Gap of an XYZ ferromagnet at its factorizing field on the triangular lattice

Spins ½ sit on the triangular lattice (each site has 6 neighbours). H sums a term h over the bonds: P + (1/2)Q, where P projects on 3|↑↑⟩ − 4|↓↓⟩ and Q on the singlet. Bound the least nonzero level Δ in the limit of large tori.

All bounds are rounded outwards (lower ones down, upper ones up). The percentage width comes from the printed bounds.

In Pauli matrices, h = 3/8 − (73/200)XX′ + (23/200)YY′ + (1/8)ZZ′ − (7/100)(Z + Z′). The two uniform products of |↑⟩ ± (√3/2)|↓⟩ have zero energy, and overlap by 1/7 per site.

Upper bounds. Call one ground state's spin 0 and the orthogonal spin 1. Then h gives 01 the energy 73/100 and 11 the energy 1/25, with amplitude 23/100 for 01 ↔ 10 and −2√3/25 for 01 ↔ 11. Waves of a few flips become orthogonal to both ground states on large tori. One flip spread evenly over all sites costs 6 × 24/25 = 144/25. The normalized uniform waves of one flip and two on bonds have the matrix [[144/25,−12/25], [−12/25,413/50]], whose lowest level gives Δ ≤ 5.68. The best one-flip Bloch wave found gives Δ ≤ 3.691. Bloch waves of all configurations within 1, 2 moves of one flip (4, 21 per cell, 0.05 s) give 3.673, 3.672, and 99.4% of the best one's weight is on single flips. Allowing up to 5 moves gains nothing in the first 4 digits.

Lower bounds come from H² ≥ γH. In H², products of disjoint bonds are ≥ 0, and adjacent ones obey {h,h′} ≥ −c(h + h′), with c set by the worse parity sector of three spins:
on ↓↑↑, ↑↓↑, ↑↑↓, ↓↓↓: h + h′ = [[61,−25,0,−48], [−25,50,−25,0], [0,−25,61,−48], [−48,0,−48,128]]/100, {h,h′} = [[1800,−1525,2929,−4272], [−1525,1250,−1525,2400], [2929,−1525,1800,−4272], [−4272,2400,−4272,8192]]/10000, c = 0.1851 ≤ 0.186
Also (1/2)h ≤ h² ≤ h. So each bond is left with γ = 1/2 − 10 × 0.186 ≈ −1.4, which proves nothing.

Knabe's argument squares the star of bonds at each site, which counts each adjacent pair once and each h² twice. The star of 6 has gap ≥ 0.641. Then each bond is left with γ = 0.641 + 0.641 − 1, and Δ ≥ 0.282.
The triangles of bonds have gap 111/100. Square each instead, correct the count of h², and pay c for the adjacent pairs left over. Then each bond is left with γ = 2 × 1.11 − 1 − 6 × 0.186, and Δ ≥ 0.104.

A semidefinite program instead splits H² − γH, sharing out its nearby products and each P and Q among clusters so that every cluster's operator is ≥ 0:
clusters added | shapes so far | unknown weights | Δ ≥ | seconds
three connected sites | 3 | 6 | 0.794 | 0.02
a site with its neighbours and all their mutual bonds | 4 | 19 | 3.629 | 0.1
all connected sets of 4 | 11 | 71 | 3.629 | 0.2
all connected sets of 5 | 33 | 377 | 3.653 | 1
Without the products of disjoint bonds, the last row would give 1.85.

So 3.653 ≤ Δ ≤ 3.672, a width of 0.52% of the upper bound.